Bounds on the magnetization of the t–J model on the dimerized chain at n = 2/3

Spin-½ electrons move on an infinite one-dimensional lattice with sites A and B in each cell, and the operators c are projected so that no site is doubly occupied. Each cell's bonds, with the far end's cell offset in brackets, are of two types:
  α (strong): A–B, with t = 1, J = 0.4
  β (weak): B–A(1), with t = 0.8, J = 0.26
Each site has two bonds.

  H = Σ_bonds [−t T_ij + J(S_i·S_j − (1/4) n_i n_j)],

with T_ij = Σ_σ (c†_iσ c_jσ + h.c.), n_i = n_i↑ + n_i↓ and S_i the spin at i. There are n = 2/3 electrons per site, or 4/3 per cell. Let m be twice the total Sᶻ per site, and e(m) the lowest energy per site at that m. How large can m be in a ground state, with and without a field term −b m?

Bounds are rounded outwards (lower ones down, upper ones up), the lines' intercepts down and trial values Φ up. Percentages come from the printed numbers, and the percentage of saturation is rounded up.

Lower bounds come from Anderson's argument. In a symmetry-averaged state equivalent terms have equal means, so one cell of H − μ Σ n_i − 2bSᶻ has the same mean as any cluster operator h with the same total coefficient for each type of term. That mean is at least the lowest level of h over all particle numbers. All sites are equivalent. The coefficients are optimized on the sites A0 B0 A1 B1 A2, and then on A0 B0 A1 B1 A2 B2 A3 B3 A4, in 5 s a point. Sites are named by position, so B1 is site B of cell 1. Upper bounds are from matrix-product states of bond dimension up to 56. The gap between the two is given relative to the energy 0.5475 that the lowest trial state gains over uncorrelated sites, filled at random. These have energy −0.0367.

At m = 1/6, with sites numbered from 1 as listed, the coefficients on five sites, at μ = 0.67 and b = 0.087, round to
  h = −0.367 T_12 − 0.633 T_34 − 0.546 T_23 − 0.254 T_45 + 0.125 S_1·S_2 + 0.275 S_3·S_4 + 0.198 S_2·S_3 + 0.062 S_4·S_5 − 0.066 n_1 n_2 − 0.034 n_3 n_4 − 0.023 n_2 n_3 − 0.042 n_4 n_5 − 0.127 n_1 − 0.334 n_2 − 0.449 n_3 − 0.333 n_4 − 0.097 n_5 − 0.018 Sᶻ_1 − 0.078 Sᶻ_2 − 0.155 Sᶻ_3 − 0.07 Sᶻ_4 − 0.027 Sᶻ_5.
With 0, 1, 2, … electrons the lowest levels are about 0.00, −1.33, −1.91, −2.135, −2.134, −1.86. The proved minimum gives e ≥ [−2.1347 + 0.67 × 4/3 + 0.087 × 1/3]/2 ≥ −0.6062.

At m = 5/9, the coefficients on five sites, at μ = 0.786 and b = 0.209, round to
  h = −0.341 T_12 − 0.659 T_34 − 0.573 T_23 − 0.227 T_45 + 0.034 S_1·S_2 + 0.366 S_3·S_4 + 0.294 S_2·S_3 − 0.034 S_4·S_5 + 0.001 n_1 n_2 − 0.101 n_3 n_4 − 0.101 n_2 n_3 + 0.036 n_4 n_5 − 0.197 n_1 − 0.38 n_2 − 0.437 n_3 − 0.405 n_4 − 0.153 n_5 − 0.041 Sᶻ_1 − 0.21 Sᶻ_2 − 0.383 Sᶻ_3 − 0.211 Sᶻ_4 + 0.009 Sᶻ_5.
The levels are about 0.00, −1.47, −2.16, −2.369, −2.369, −2.18. The proved minimum gives e ≥ [−2.3694 + 0.786 × 4/3 + 0.209 × 10/9]/2 ≥ −0.5446.

The table's other lower bounds, including all those on 9 sites, come from separate certificates that are not shown. Unless stated otherwise, what follows uses the better lower bound in each row. Full polarization is m = 2/3. Each certificate holds at every m, as a line of slope b below e(m).
m | lower bound, 5 sites | lower bound, 9 sites | upper bound | gap | the better bound's line
0 | −0.6123 | −0.5962 | −0.5842 | 2.2% | −0.5962
1/6 | −0.6062 | −0.5884 | −0.5771 | 2.1% | −0.6014 + 0.078m
1/3 | −0.5843 | −0.5689 | −0.5589 | 1.8% | −0.6183 + 0.148m
4/9 | −0.5659 | −0.5509 | −0.5403 | 1.9% | −0.6327 + 0.184m
1/2 | −0.5559 | −0.5404 | −0.5302 | 1.9% | −0.6359 + 0.191m
5/9 | −0.5446 | −0.5297 | −0.5197 | 1.8% | −0.6381 + 0.195m
2/3 | −0.5209 | −0.5075 | −0.4977 | 1.8% | –
At full polarization any large enough b will do, so no line is listed.

Without a field, no line may lie above a trial energy at the ground state's m. Here the state with m = 0 reaches −0.5842, so m ≤ (−0.5842 + 0.6014)/0.078 ≤ 0.23. That is 35% of saturation at most. By convexity and spin reversal e(0) is the minimum, so full polarization costs at least −0.5075 + 0.5842 = 0.0767 and at most −0.4977 + 0.5962 = 0.0985 per site. To beat the state with m = 1/3, saturation needs b ≥ (−0.5075 + 0.5589)/(1/3) ≥ 0.154.

In a field, m minimizes e − bm. A line a + sm and a trial value Φ of e − bm then require a + (s − b)m ≤ Φ.
  At b = 0.04 the state with m = 0 reaches −0.5842, so m ≤ (−0.5842 + 0.6183)/(0.148 − 0.04) ≤ 0.32.
  At b = 0.08 the state with m = 1/6 reaches −0.5904, so m ≤ (−0.5904 + 0.6327)/(0.184 − 0.08) ≤ 0.41.
  At b = 0.12 the state with m = 1/3 reaches −0.5989, so m ≥ (−0.5989 + 0.5962)/(0 − 0.12) ≥ 0.02 and m ≤ (−0.5989 + 0.6359)/(0.191 − 0.12) ≤ 0.53.
  At b = 0.16 the state with m = 1/3 reaches −0.6122, so m ≥ (−0.6122 + 0.6014)/(0.078 − 0.16) ≥ 0.13.

Convexity also brackets the field that holds a given m between chords (lower limits under 0.01 are left out):
  m = 1/6: b ≤ (−0.5403 + 0.5884)/(5/18) ≤ 0.18
  m = 1/3: b ≥ (−0.5689 + 0.5771)/(1/6) ≥ 0.04 and b ≤ (−0.4977 + 0.5689)/(1/3) ≤ 0.22
  m = 4/9: b ≥ (−0.5509 + 0.5771)/(5/18) ≥ 0.09 and b ≤ (−0.4977 + 0.5509)/(2/9) ≤ 0.24
  m = 1/2: b ≥ (−0.5404 + 0.5589)/(1/6) ≥ 0.11 and b ≤ (−0.4977 + 0.5404)/(1/6) ≤ 0.26
  m = 5/9: b ≥ (−0.5297 + 0.5589)/(2/9) ≥ 0.13 and b ≤ (−0.4977 + 0.5297)/(1/9) ≤ 0.29